Magnetization steps of spins 1/2 on a hexagonal trapezohedron

All 14 sites have spin s = 1/2. H = Σ J Sᵢ·Sⱼ over 24 bonds:
J = 4 on 1–2, 1–12, 2–3, 3–4, 4–5, 5–6, 6–7, 7–8, 8–9, 9–10, 10–11, 11–12
J = 1 on 1–13, 2–14, 3–13, 4–14, 5–13, 6–14, 7–13, 8–14, 9–13, 10–14, 11–13, 12–14
Bound the lowest energy E(S) of each total spin. With M the total Sᶻ, which M are provably the ground state's in H − hM?

Bounds on E(S) are rounded outwards (lower ones down, upper ones up), and the largest ε is rounded up. Gaps, steps and percentages come from the printed numbers.

The polarized state has E(7) = 12×1 + 12×0.25 = 15. A magnon Σ uᵢS⁻ᵢ lowers this by ε if εuᵢ = Σⱼ J sⱼ(uᵢ − uⱼ). Here Σⱼ J sⱼ is 4.5 on {1…12} and 3 on {13,14}, which leads to ε(ε − 5/2)²(ε − 7/2)(ε − 9/2)²(ε − 13/2)²(ε² − 9ε + 33/4)²(ε² − (23/2)ε + 24) = 0. The largest ε is the top root of ε² − (23/2)ε + 24, just under 8.7604. Magnons are bosons whose hard cores and SᶻSᶻ repulsion (J > 0) only raise the energy, so E(7 − k) ≥ 15 − 8.7604k, and ε is the saturation field.

For S = 2, split H − 3M into solvable pieces and their symmetry images, whose minima add up to a lower bound. S(A) sums the spins on the sites A, and a ⊗ b → c gives the sizes of two spins and of their sum. M′ is a piece's own M:
  0.75 S₁·S₂ − 0.75M′ is least at 1/2 ⊗ 1/2 → 0: 0.75×(−0.75) − 0.75×0 = −0.5625 [12 images]
  1.125 S₁·S(2,12) is least at 1/2 ⊗ 1 → 1/2: 1.125×(−1) = −1.125 [12 images]
  0.5 S(1,3)·S(2,13) − 0.5M′ is least at 1 ⊗ 1 → 0: 0.5×(−2) − 0.5×0 = −1 [12 images]
Bonds in several pieces get their full J: 2×1.125 + 0.75 + 2×0.5 = 4 on 1–2; 2×0.5 = 1 on 1–13 (and bonds equivalent by symmetry). The pieces' fields total 2×0.75 + 3×0.5 = 3 on 1…12; 6×0.5 = 3 on 13, 14. The sum is −12×0.5625 − 12×1.125 − 12×1 = −32.25, so at M = S, E(S) ≥ −32.25 + 3S.

A moment bound minimizes ⟨H⟩ requiring only ⟨O†O⟩ ≥ 0 for spin polynomials O of a given degree (at degree 3, scalars and vectors on connected sites), and that S² acts as S(S+1) in the moments used. From degree 2 it also uses two facts about a sector's lowest state: ⟨[H, Sᵢ·Sⱼ×Sₖ]⟩ = 0, and ⟨[O, [H, O]]⟩ ≥ 0 for O = Σ c Sᵢ·Sⱼ. At S = 2 the sizes are 9 (<0.1 s), 168 (0.2 s) and 724 (1 s) moments. Certified bounds on E(S), with the pieces retuned for each S:
S | multiplets | magnons ≥ | pieces ≥ | degree 1 ≥ | degree 2 ≥ | degree 3 ≥ | trial ≤
6 | 13 | 6.239 | 6.000 | −19.897 | 6.239 | 6.239 | 6.240
5 | 77 | −2.521 | −3.000 | −27.153 | −2.405 | −2.121 | −2.064
4 | 273 | −11.282 | −12.000 | −33.156 | −10.130 | −9.697 | −9.583
3 | 637 | −20.042 | −21.000 | −37.924 | −16.497 | −15.997 | −15.863
2 | 1001 | −28.802 | −26.250 | −41.474 | −20.801 | −20.513 | −20.411
1 | 1001 | −37.563 | −27.000 | −43.828 | −23.235 | −23.037 | −22.962
0 | 429 | −46.323 | −27.000 | −45.001 | −24.271 | −24.192 | −24.184

Relative to the spectrum's width, about 15 + 24.184 = 39.184, the worst gaps to the trial energies are 57% for magnons (at S = 0), 15% for pieces (at S = 2), 67% for degree 1 (at S = 6), 1.6% for degree 2 (at S = 3) and 0.34% for degree 3 (at S = 3).

M = S is lowest wherever its trial energy − hS is below the lower bound − hS′ of every other spin S′. That proves these steps below saturation:
  M = 0 between h = 0 and −23.037 + 24.184 = 1.147
  M = 1 between h = −22.962 + 24.192 = 1.23 and −20.513 + 22.962 = 2.449
  M = 2 between h = −20.411 + 23.037 = 2.626 and −15.997 + 20.411 = 4.414
  M = 3 between h = −15.863 + 20.513 = 4.65 and −9.697 + 15.863 = 6.166
  M = 4 between h = −9.583 + 15.997 = 6.414 and −2.121 + 9.583 = 7.462
  M = 5 between h = −2.064 + 9.697 = 7.633 and 6.239 + 2.064 = 8.303
  M = 6 between h = 6.24 + 2.121 = 8.361 and 15 − 6.24 = 8.76
The widest of these, at 2/7 of the full M, spans 20% of the saturation field. The graph is bipartite, so Lieb–Mattis gives S = 0 at h = 0 without any numerics.